Gap of an XYZ ferromagnet at its factorizing field on the triangular lattice

Spins ½ sit on the triangular lattice (each site has 6 neighbours). H sums a term h over the bonds: P + (1/2)Q, where P projects on |↑↑⟩ − 3|↓↓⟩ and Q on the singlet. Bound the least nonzero level Δ in the limit of large tori.

All bounds are rounded outwards (lower ones down, upper ones up). The percentage width comes from the printed bounds.

In Pauli matrices, h = 3/8 − (11/40)XX′ + (1/40)YY′ + (1/8)ZZ′ − (1/5)(Z + Z′). The two uniform products of |↑⟩ ± (√3/3)|↓⟩ have zero energy, and overlap by 1/2 per site.

Upper bounds. Call one ground state's spin 0 and the orthogonal spin 1. Then h gives 01 the energy 11/20 and 11 the energy 2/5, with amplitude 1/20 for 01 ↔ 10 and −√3/5 for 01 ↔ 11. Waves of a few flips become orthogonal to both ground states on large tori. One flip spread evenly over all sites costs 6 × 3/5 = 18/5. The normalized uniform waves of one flip and two on bonds have the matrix [[18/5,−6/5], [−6/5,61/10]], whose lowest level gives Δ ≤ 3.12. The best one-flip Bloch wave found gives Δ ≤ 3.16. Bloch waves of all configurations within 1, 2, 3, 4 moves of one flip (4, 21, 118, 690 per cell, 0.6 s) give 3.03, 2.98, 2.94, 2.92, and 70.2% of the best one's weight is on single flips. Allowing up to 5 moves gains nothing in the first 3 digits.

Lower bounds come from H² ≥ γH. In H², products of disjoint bonds are ≥ 0, and adjacent ones obey {h,h′} ≥ −c(h + h′), with c set by the worse parity sector of three spins:
on ↑↑↑, ↓↓↑, ↓↑↓, ↑↓↓: h + h′ = [[4,−6,0,−6], [−6,23,−5,0], [0,−5,10,−5], [−6,0,−5,23]]/20, {h,h′} = [[8,−42,60,−42], [−42,180,−115,61], [60,−115,50,−115], [−42,61,−115,180]]/400, c = (−7 + 3√41)/40 ≤ 0.306
Also (1/2)h ≤ h² ≤ h. So each bond is left with γ = 1/2 − 10 × 0.306 ≈ −2.6, which proves nothing.

Knabe's argument squares the star of bonds at each site, which counts each adjacent pair once and each h² twice. The star of 6 has gap ≥ 0.462. Then each bond is left with γ = 0.462 + 0.462 − 1 ≈ −0.076, which proves nothing.
The triangles of bonds have gap 17/20. Square each instead, correct the count of h², and pay c for the adjacent pairs left over. Then each bond is left with γ = 2 × 0.85 − 1 − 6 × 0.306 ≈ −1.1, which proves nothing.

A semidefinite program instead splits H² − γH, sharing out its nearby products and each P and Q among clusters so that every cluster's operator is ≥ 0:
clusters added | shapes so far | unknown weights | Δ ≥ | seconds
three connected sites | 3 | 6 | fails (≈ −0.57) | 0.03
a site with its neighbours and all their mutual bonds | 4 | 19 | 1.33 | 0.3
all connected sets of 4 | 11 | 71 | 1.33 | 0.3
all connected sets of 5 | 33 | 377 | 1.47 | 1
Without the products of disjoint bonds, the last row would give 0.506.

So 1.47 ≤ Δ ≤ 2.92, a width of 50% of the upper bound.